Concavity in a coupling for hard-core bosons on a wheel with seven spokes

The bonds ⟨ij⟩ are 1–2, 1–7, 1–8, 2–3, 2–8, 3–4, 3–8, 4–5, 4–8, 5–6, 5–8, 6–7, 6–8, 7–8. N bosons, at most one to a site, have H = Σ [V nᵢnⱼ − t(bᵢ†bⱼ + bⱼ†bᵢ)]. Bound the lowest eigenvalue E(V) over the whole range given, and at its midpoint the ground-state mean O of dH/dV, which is Σ nᵢnⱼ.
  (a) N = 5; t = 1; 1 ≤ V ≤ 7
  (b) N = 5; t = 1; 0 ≤ V ≤ 6
  (c) N = 5; t = 2 on 1–2, 1–7, 2–3, 3–4, 4–5, 5–6, 6–7 and 1 elsewhere; 2 ≤ V ≤ 4

Bounds are rounded outwards (lower ones down, upper ones up). Percentages come from the rounded numbers as printed.

(a) No off-diagonal element is positive, so by Perron–Frobenius some ground state is nonnegative and has every symmetry. Up to the site permutations (1 2 3 4 5 6 7) and (1 2)(3 7)(4 6), the amplitudes (with their weights) are ψ₁ on 11111000 (7), ψ₂ on 11110100 (7), ψ₃ on 11110001 (7), ψ₄ on 11101100 (7), ψ₅ on 11101001 (14), ψ₆ on 11011001 (7), ψ₇ on 11010101 (7). The weight w counts the configurations that share an amplitude. H is symmetric for the squared norm Σ wψ², and ⟨H⟩ = Σ wψ(Hψ)/Σ wψ². On the amplitudes, H acts as
  (Hψ)₁ = 4Vψ₁ − 2ψ₂ − 2ψ₃ − 2ψ₅ − ψ₆
  (Hψ)₂ = −2ψ₁ + 3Vψ₂ − ψ₃ − 2ψ₄ − 2ψ₅ − 2ψ₇
  (Hψ)₃ = −2ψ₁ − ψ₂ + 7Vψ₃ − 2ψ₅
  (Hψ)₄ = −2ψ₂ + (−2 + 3V)ψ₄ − 2ψ₅ − 2ψ₆ − ψ₇
  (Hψ)₅ = −ψ₁ − ψ₂ − ψ₃ − ψ₄ + (−1 + 6V)ψ₅ − ψ₆ − ψ₇
  (Hψ)₆ = −ψ₁ − 2ψ₄ − 2ψ₅ + 6Vψ₆ − 2ψ₇
  (Hψ)₇ = −2ψ₂ − ψ₄ − 2ψ₅ − 2ψ₆ + (−2 + 5V)ψ₇

For any positive ψ, the lowest level is a weighted average of the entry-by-entry ratios Hψ/ψ, as the overlap of ψ with that nonnegative ground state shows. So the least ratio is a lower bound (Barta). Barta's bound at the two ends:
  at V = 1, ψ = (28, 49, 15, 56, 26, 29, 41) gives Hψ = (−97, −170, −52, −193, −88, −100, −141) and E ≥ −170/49 ≥ −3.47
  at V = 7, ψ = (9, 38, 3, 52, 5, 6, 10) gives Hψ = (154, 643, 81, 880, 87, 109, 180) and E ≥ 643/38 ≥ 16.92
A minimum of linear functions is concave, so in between E lies above the chord through these bounds: E ≥ −6.868 + 3.398V, with its left end kept and its slope rounded down.

The trial state (3, 9, 1, 12, 2, 2, 4) gives
  E ≤ [−546 − 2709 − 133 − 4536 − 924 − 546 − 1288 + (252 + 1701 + 49 + 3024 + 336 + 168 + 560)V]/(63 + 567 + 7 + 1008 + 56 + 28 + 112) = (−10682 + 6090V)/1841,
so 6.724 ≤ E(4) ≤ 7.43. The midpoint's ground state is a trial state at both ends, so E(midpoint ± s) ≤ E(midpoint) ± sO. Thus (16.92 − 7.43)/3 ≤ O ≤ (7.43 + 3.47)/3, or 3.163 ≤ O ≤ 3.634. Numerically (uncertified) E(4) ≈ 7.415 and O ≈ 3.304, so the range is 14% of |O|.

(b) Now
  (Hψ)₁ = 4Vψ₁ − 2ψ₂ − 2ψ₃ − 2ψ₅ − ψ₆
  (Hψ)₂ = −2ψ₁ + 3Vψ₂ − ψ₃ − 2ψ₄ − 2ψ₅ − 2ψ₇
  (Hψ)₃ = −2ψ₁ − ψ₂ + 7Vψ₃ − 2ψ₅
  (Hψ)₄ = −2ψ₂ + (−2 + 3V)ψ₄ − 2ψ₅ − 2ψ₆ − ψ₇
  (Hψ)₅ = −ψ₁ − ψ₂ − ψ₃ − ψ₄ + (−1 + 6V)ψ₅ − ψ₆ − ψ₇
  (Hψ)₆ = −ψ₁ − 2ψ₄ − 2ψ₅ + 6Vψ₆ − 2ψ₇
  (Hψ)₇ = −2ψ₂ − ψ₄ − 2ψ₅ − 2ψ₆ + (−2 + 5V)ψ₇

Barta's bound at the two ends:
  at V = 0, ψ = (37, 54, 27, 58, 41, 45, 58) gives Hψ = (−289, −415, −210, −454, −320, −351, −454) and E ≥ −227/29 ≥ −7.83
  at V = 6, ψ = (11, 39, 3, 52, 6, 7, 11) gives Hψ = (161, 539, 53, 717, 87, 103, 152) and E ≥ 717/52 ≥ 13.78
The chord gives E ≥ −7.83 + 3.601V, with its left end kept and its slope rounded down.

The trial state (5, 12, 2, 15, 3, 4, 6) gives
  E ≤ [−1330 − 5040 − 392 − 7770 − 1974 − 1484 − 2730 + (700 + 3024 + 196 + 4725 + 756 + 672 + 1260)V]/(175 + 1008 + 28 + 1575 + 126 + 112 + 252) = (−20720 + 11333V)/3276,
so 2.973 ≤ E(3) ≤ 4.06. The ends then give (13.78 − 4.06)/3 ≤ O ≤ (4.06 + 7.83)/3, or 3.240 ≤ O ≤ 3.964. Numerically E(3) ≈ 4.040 and O ≈ 3.461, so the range is 21% of |O|.

(c) Now
  (Hψ)₁ = 4Vψ₁ − 4ψ₂ − 2ψ₃ − 2ψ₅ − ψ₆
  (Hψ)₂ = −4ψ₁ + 3Vψ₂ − ψ₃ − 4ψ₄ − 2ψ₅ − 2ψ₇
  (Hψ)₃ = −2ψ₁ − ψ₂ + 7Vψ₃ − 4ψ₅
  (Hψ)₄ = −4ψ₂ + (−4 + 3V)ψ₄ − 2ψ₅ − 2ψ₆ − ψ₇
  (Hψ)₅ = −ψ₁ − ψ₂ − 2ψ₃ − ψ₄ + (−2 + 6V)ψ₅ − 2ψ₆ − 2ψ₇
  (Hψ)₆ = −ψ₁ − 2ψ₄ − 4ψ₅ + 6Vψ₆ − 4ψ₇
  (Hψ)₇ = −2ψ₂ − ψ₄ − 4ψ₅ − 4ψ₆ + (−4 + 5V)ψ₇

Barta's bound at the two ends:
  at V = 2, ψ = (25, 49, 11, 59, 21, 24, 36) gives Hψ = (−84, −167, −29, −204, −65, −83, −121) and E ≥ −83/24 ≥ −3.46
  at V = 4, ψ = (19, 46, 6, 58, 11, 13, 20) gives Hψ = (73, 176, 40, 212, 41, 53, 74) and E ≥ 106/29 ≥ 3.65
The chord gives E ≥ −10.57 + 3.555V.

The trial state (5, 12, 2, 15, 4, 4, 7) gives
  E ≤ [−2240 − 8736 − 532 − 13755 − 3696 − 2212 − 4851 + (700 + 3024 + 196 + 4725 + 1344 + 672 + 1715)V]/(175 + 1008 + 28 + 1575 + 224 + 112 + 343) = (−36022 + 12376V)/3465,
so 0.095 ≤ E(3) ≤ 0.32. The ends then give (3.65 − 0.32) ≤ O ≤ (0.32 + 3.46), or 3.330 ≤ O ≤ 3.780. Numerically E(3) ≈ 0.299 and O ≈ 3.547, so the range is 13% of |O|.